Choosing moments to bound the energy of an eight-site piece of the triangular lattice in the Hubbard model

The sites, with one orbital each, lie on a triangular grid:

 1   2       3
   4   5   6   7
         8

The 11 nearest-neighbour bonds are 1–2, 4–5–6–7, 1–4, 2–4, 2–5, 3–6, 3–7, 5–8 and 6–8. The Hamiltonian is H = −Σ tᵢⱼhᵢⱼ + U Σ nᵢ↑nᵢ↓, where hᵢⱼ = Σσ (c†ᵢσ cⱼσ + h.c.) hops along a bond. The hopping tᵢⱼ is 1.5 on 5–6, and 1 on the other bonds, with U = 4.

E₀ is the lowest energy of this finite lattice model with six electrons. Which of 11 families of constraints raise a lower bound on it most?

Bounds are rounded outwards (lower ones down, upper ones up), and in the table of candidates, shares between 1.5% and 2% are rounded down. Unless stated otherwise, gaps and percentages come from the printed numbers.

The one-electron levels are −3.212, −2.079, −0.860, 0.587, 1 (twice), 1.324 and 2.241, so six free electrons close a shell below a gap of 1.447, at a total of −12.30. With the interaction, the best determinant found, which breaks spin symmetry with |n↑ − n↓| up to 0.60, gives E₀ ≤ −7.93391, and a Lanczos vector of spin 0 over 3136 determinants gives E₀ ≤ −9.16289. Their difference, 1.22898, serves as the correlation energy.

A ground state makes the matrix ⟨A†B⟩ positive semidefinite for A, B in any list of operators, and has ⟨A†(Σnᵢ − 6)⟩ = 0, so the least ⟨H⟩ under these conditions is a lower bound. The first list has 1, cᵢσ, nᵢ, nᵢ↑nᵢ↓, cᵢ↑cᵢ↓, the spins Sᵢ and their adjoints. Averaging over spin rotations and the four permutations of the sites that preserve H leaves 129 unknown moments, and the bound is −12.30301, which up to rounding is no better than dropping the interaction. No state has the optimal moments found. They make site 5 empty, single and double with probabilities p₀ = 0.162, p₁ = 0.838 and p₂ = 0.000, for which Cauchy–Schwarz limits √(⟨h₂₅⟩² + ⟨h₄₅⟩² + ⟨h₅₆⟩² + ⟨h₅₈⟩²) to √(8p₁)(√p₀ + √p₂) = 1.04, yet they have √(0.610² + 0.610² + 1.066² + 1.357²) = 1.93.

At site 2 the equations of motion are
  [c₂↑, H] = −c₁↑ − c₄↑ − c₅↑ + 4n₂↓c₂↑,
  [n₂↓c₂↑, H] = 4n₂↓c₂↑ − (n₂↓c₁↑ − S⁻₂c₁↓ + c†₁↓c₂↑c₂↓) − (n₂↓c₄↑ − S⁻₂c₄↓ + c†₄↓c₂↑c₂↓) − (n₂↓c₅↑ − S⁻₂c₅↓ + c†₅↓c₂↑c₂↓).
They suggest some of these 11 candidates, each taken together with adjoints, spin-rotated images and i ↔ j:
- Hubbard operators: nᵢ↓cᵢ↑ on the 8 sites
- bond hops: c†ᵢσ cⱼσ′ on the 11 bonds
- bond pairs: cᵢσ cⱼσ′ on the 11 bonds
- spin-dressed electrons: Sᶻᵢcⱼ↑ + S⁻ᵢcⱼ↓ on the 11 bonds
- charge-dressed electrons: nᵢcⱼ↑ on the 11 bonds
- pair-dressed holes: c†ⱼ↓cᵢ↑cᵢ↓ on the 11 bonds
- spin-3/2 operators: S⁺ᵢcⱼ↓ on the 11 bonds
- distant charge dressings: nᵢcₖ↑ on the 9 pairs i, k two bonds apart
- distant hops: c†ᵢσ cₖσ′ on the 9 pairs i, k two bonds apart
- three-site density matrices: ρ ⪰ 0 on the 14 connected triples
- stationarity conditions: ⟨[H, A†B]⟩ = 0, true of any eigenstate, for A and B of the form cᵢ↑ or nᵢ↓cᵢ↑

Each round tries every candidate left. The table gives the share of the remaining gap that it closes, and the best is kept. A row ends when its family is kept. We stop after six rounds. Figures for sets whose bounds aren't printed use unrounded values.

candidate | round 1 | round 2 | round 3 | round 4 | round 5 | round 6
Hubbard operators | 89%
bond hops | 78% | 15% | 10% | 6% | 2% | 0%
bond pairs | 39% | 0% | 0% | 0.1% | 0.4% | 0.1%
spin-dressed electrons | 0% | 70%
charge-dressed electrons | 41% | 39% | 45%
pair-dressed holes | 61% | 18% | 24% | 42%
spin-3/2 operators | 0% | 0% | 18% | 6% | 1.6% | 0.1%
distant charge dressings | 0% | 22% | 6% | 18% | 18% | 17%
distant hops | 0% | 0% | 1.5% | 3% | 1% | 0.3%
three-site density matrices | 73% | 45% | 44% | 32% | 28%
stationarity conditions | 0% | 5% | 1% | 3% | 25% | 25%

round | added | moments | largest block | seconds for the kept set | E₀ ≥ | gap/correlation energy
1 | Hubbard operators | 178 | 12 | 0.06 | −9.49605 | 27%
2 | spin-dressed electrons | 384 | 26 | 0.1 | −9.26299 | 8.1%
3 | charge-dressed electrons | 682 | 40 | 0.6 | −9.21817 | 4.5%
4 | pair-dressed holes | 1084 | 54 | 1.3 | −9.19487 | 2.6%
5 | three-site density matrices | 1340 | 54 | 2.5 | −9.18601 | 1.9%
6 | stationarity conditions | 1340 | 54 | 3.2 | −9.18012 | 1.4%

The spin-dressed electrons work together with the Hubbard operators: they raise the bound by under 0.001 in round 1, but by 0.23306 in round 2. Once the Hubbard operators are in, the gain from bond hops falls from 2.434 to 0.049. Leaving one family out of the final set multiplies its gap by 4.0 (Hubbard operators), 3.6 (spin-dressed electrons), 1.72 (charge-dressed electrons), 1.90 (pair-dressed holes), 1.39 (three-site density matrices) and 1.34 (stationarity conditions).

Here are some uncertified moments of the optima found, beside the symmetry-averaged trial state's. Spin correlations are left out where the energy needn't fix them yet.

moment | round 1 | round 2 | round 6 | trial state
⟨n₁⟩ | 0.772 | 0.702 | 0.689 | 0.685
⟨n₂⟩ | 0.675 | 0.648 | 0.651 | 0.653
⟨n₃⟩ | 0.770 | 0.837 | 0.845 | 0.847
⟨n₅⟩ | 0.787 | 0.789 | 0.792 | 0.794
⟨n₆⟩ | 0.751 | 0.752 | 0.747 | 0.748
⟨n₁↑n₁↓⟩ | 0.039 | 0.042 | 0.044 | 0.045
⟨n₂↑n₂↓⟩ | 0.048 | 0.046 | 0.048 | 0.048
⟨n₃↑n₃↓⟩ | 0.047 | 0.063 | 0.065 | 0.066
⟨n₅↑n₅↓⟩ | 0.066 | 0.083 | 0.088 | 0.089
⟨n₆↑n₆↓⟩ | 0.082 | 0.084 | 0.087 | 0.088
⟨h₁₂⟩ | 1.055 | 1.081 | 1.098 | 1.103
⟨h₂₄⟩ | 1.169 | 1.201 | 1.208 | 1.209
⟨h₂₅⟩ | 0.666 | 0.603 | 0.574 | 0.565
⟨h₃₆⟩ | 0.842 | 0.830 | 0.813 | 0.808
⟨h₃₇⟩ | 1.367 | 1.351 | 1.367 | 1.368
⟨S₁·S₂⟩ | – | −0.178 | −0.179 | −0.179
⟨S₂·S₄⟩ | – | −0.204 | −0.208 | −0.210
⟨S₂·S₅⟩ | – | −0.064 | −0.049 | −0.046
⟨S₃·S₆⟩ | – | −0.095 | −0.086 | −0.084

The mean occupations per one-electron orbital, each rounded on its own, are:

level | round 1 | round 2 | round 6 | trial state
−3.212 | 1.954 | 1.923 | 1.919 | 1.919
−2.079 | 1.905 | 1.881 | 1.880 | 1.879
−0.860 | 1.582 | 1.748 | 1.783 | 1.788
0.587 | 0.342 | 0.168 | 0.127 | 0.115
1.000 | 0.089 | 0.104 | 0.104 | 0.105
1.324 | 0.031 | 0.044 | 0.049 | 0.054
2.241 | 0.009 | 0.028 | 0.033 | 0.034

With the multipliers checked in interval arithmetic, the families kept give −9.18012 ≤ E₀ ≤ −9.16289. For other values of U, here is the bracket with the first list and Hubbard operators, and the share of it that one more family closes.

U | −8 | −2 | 1 | 2 | 8 | 16
E₀ ≤ | −27.879 | −15.016 | −11.265 | −10.414 | −7.762 | −6.641
E₀ ≥ | −28.584 | −15.175 | −11.305 | −10.547 | −8.330 | −7.353
bond hops | 1% | 4% | 6% | 11% | 11% | 7%
bond pairs | 0% | 0% | 0% | 0% | <0.1% | 0.1%
spin-dressed electrons | 13% | 37% | 70% | 71% | 67% | 65%
charge-dressed electrons | 46% | 48% | 50% | 46% | 31% | 29%
pair-dressed holes | 21% | 22% | 24% | 22% | 13% | 8%
spin-3/2 operators | 0% | 0% | 0% | 0% | 0% | 0%
distant charge dressings | 7% | 20% | 25% | 24% | 20% | 16%
distant hops | 0% | 0% | 0% | 0% | 0% | 0%
three-site density matrices | 30% | 28% | 32% | 39% | 50% | 56%
stationarity conditions | 2% | 2% | 3% | 3% | 6% | 8%